Casimir inequalities for a spin-½ Heisenberg strip with five sites, two triangles and one pendant spin per cell

Each cell n ∈ ℤ has spins aₙ, bₙ, cₙ, dₙ and fₙ of length ½ (ħ = 1), and

H = Σₙ [aₙ·bₙ + bₙ·cₙ + aₙ·cₙ + cₙ·dₙ + dₙ·aₙ₊₁ + cₙ·aₙ₊₁ + dₙ·fₙ].

Bound the ground-state energy per cell, e, in exact rationals by adding angular momenta.

Bounds and percentage ranges are rounded outwards (lower ends down, upper ends up), but a fraction's decimal after ≈ is rounded to the nearest. The gap and percentages come from the printed bounds.

Averaged over n, let x = ⟨aₙ·bₙ + bₙ·cₙ⟩/2, y = ⟨aₙ·cₙ⟩, z = ⟨cₙ·dₙ + dₙ·aₙ₊₁⟩/2, u = ⟨cₙ·aₙ₊₁⟩ and v = ⟨dₙ·fₙ⟩, so that e = 2x + y + 2z + u + v. A block here is two groups of spins, with one coupling inside each and one between them. The pairs in a group of total length A add up to [A(A + 1) − Σs(s + 1)]/2, and groups of lengths A ≥ B have a scalar product in [−B(A + 1), AB]. A block's lowest level, averaged over its images under the lattice's symmetries, is a linear inequality on the means, and a linear program combines these.

Single bonds give x ≥ −3/4, y ≥ −3/4, z ≥ −3/4, u ≥ −3/4 and v ≥ −3/4, so e ≥ −3/2 − 3/4 − 3/2 − 3/4 − 3/4 = −21/4 = −5.25.

Blocks of three spins:
- (a₁ + b₁ + c₁)² ≥ 3/4 (spin ½ or more) puts its three pairs' sum at or above (3/4 − 3×3/4)/2, so 2x + y ≥ −3/4 (the last optimum had −9/4).
- (c₁ + d₁ + a₂)² ≥ 3/4 (spin ½ or more) puts its three pairs' sum at or above (3/4 − 3×3/4)/2, so 2z + u ≥ −3/4 (was −9/4).
Then e = (2x + y) + (2z + u) + v ≥ −3/4 − 3/4 − 3/4 = −9/4 = −2.25. An optimal point is x = −1/4, y = −1/4, z = 0, u = −3/4, v = −3/4. Such blocks of four, five or six gain nothing in x, y, z, u and v alone.

Bring in the uncoupled p = ⟨cₙ·fₙ + fₙ·aₙ₊₁⟩/2, q = ⟨bₙ·aₙ₊₁ + cₙ·bₙ₊₁⟩/2 and r = ⟨aₙ·aₙ₊₁ + cₙ·cₙ₊₁⟩/2, which must cancel in the end:
- With a₁ + b₁ + a₂ of length ½ or 3/2, 3 c₁·(a₁ + b₁ + a₂) + a₁·b₁ + a₁·a₂ + b₁·a₂ is at least −9/4 − 3/4 = −3 or −15/4 + 3/4 = −3, so 4x + 3y + 3u + q + r ≥ −3.
- c₁·(b₁ + a₂) ≥ −½×(1 + 1), so x + u ≥ −1.
- With a₁ + b₁ of length 0 or 1, −2 a₂·(a₁ + b₁) + a₁·b₁ is at least 0 − 3/4 = −3/4 or −1 + 1/4 = −3/4, so x − 2q − 2r ≥ −3/4.
- With c₁ + f₁ + a₂ of length ½ or 3/2, 3 d₁·(c₁ + f₁ + a₂) + c₁·f₁ + c₁·a₂ + f₁·a₂ is at least −9/4 − 3/4 = −3 or −15/4 + 3/4 = −3, so 6z + u + 3v + 2p ≥ −3.
- With c₁ + a₂ of length 0 or 1, −2 f₁·(c₁ + a₂) + c₁·a₂ is at least 0 − 3/4 = −3/4 or −1 + 1/4 = −3/4, so u − 4p ≥ −3/4.
Then e = (2/3)(2x + y) + (1/9)(4x + 3y + 3u + q + r) + (1/6)(x + u) + (1/18)(x − 2q − 2r) + (1/3)(6z + u + 3v + 2p) + (1/6)(u − 4p) ≥ −1/2 − 1/3 − 1/6 − 1/24 − 1 − 1/8 = −13/6 ≈ −2.1667. An optimal point is x = −5/12, y = 1/12, z = −1/24, u = −7/12, v = −3/4, p = 1/24, q = 1/4, r = −1/12.

All two-group blocks of up to six among seven consecutive spins (ordered a₁, b₁, c₁, d₁, f₁, a₂, …), with 19 unknowns, stay at −13/6. The uncoupled p, q and r were picked with hindsight, by trying subsets of the means in this program's certificate.

From above, take products of blocks in which two groups at full length are coupled to their least total spin. The projection theorem gives the moments, and a bond between blocks has their product. Periods of 1 and 2 cells were searched.
- Single spins, repeated every cell: point a₁, d₁ up and b₁, c₁, f₁ down. Then x = (−1/4 + 1/4)/2 = 0, y = −1/4, z = (−1/4 + 1/4)/2 = 0, u = −1/4 and v = −1/4, so e ≤ −3/4 = −0.75.
- Pairs, repeated every two cells: couple a₁ with b₁ to a singlet, so that ⟨a₁·b₁⟩ = −3/4; likewise c₁ with a₂; likewise d₁ with f₁; likewise b₂ with c₂; likewise d₂ with f₂. Then x = (−2×3/4 + 2×0)/4 = −3/8, y = 0, z = 0, u = (−3/4 + 0)/2 = −3/8 and v = −3/4, so e ≤ −15/8 = −1.875.
- Up to five spins: nothing lower was found.

Numerically, locally translation-invariant density matrices on 11 spins certify e ≥ −2.045 (2 s for the best cluster tried), and a matrix-product state of bond dimension 32 certifies e ≤ −2.024 (2 s). The gap between the rational bounds −13/6 and −15/8 is 0.292, about 14% of |e| ≈ 2.024. By the numerical bounds, the rational lower bound's own error is 41 to 49% of that gap.

The matrix-product state has x = −0.367, y = 0.040, z = −0.077, u = −0.468, v = −0.708, p = 0.056, q = 0.122 and r = −0.028 (uncertified). Its excess over −13/6 is the sum of each inequality's slack times its multiplier:

inequality | slack | multiplier | product
2x + y ≥ −3/4 | 0.056 | 2/3 | 0.037
4x + 3y + 3u + q + r ≥ −3 | 0.342 | 1/9 | 0.038
x + u ≥ −1 | 0.165 | 1/6 | 0.028
x − 2q − 2r ≥ −3/4 | 0.195 | 1/18 | 0.011
6z + u + 3v + 2p ≥ −3 | 0.058 | 1/3 | 0.019
u − 4p ≥ −3/4 | 0.058 | 1/6 | 0.010

These products, from the rounded means, add up to 0.143.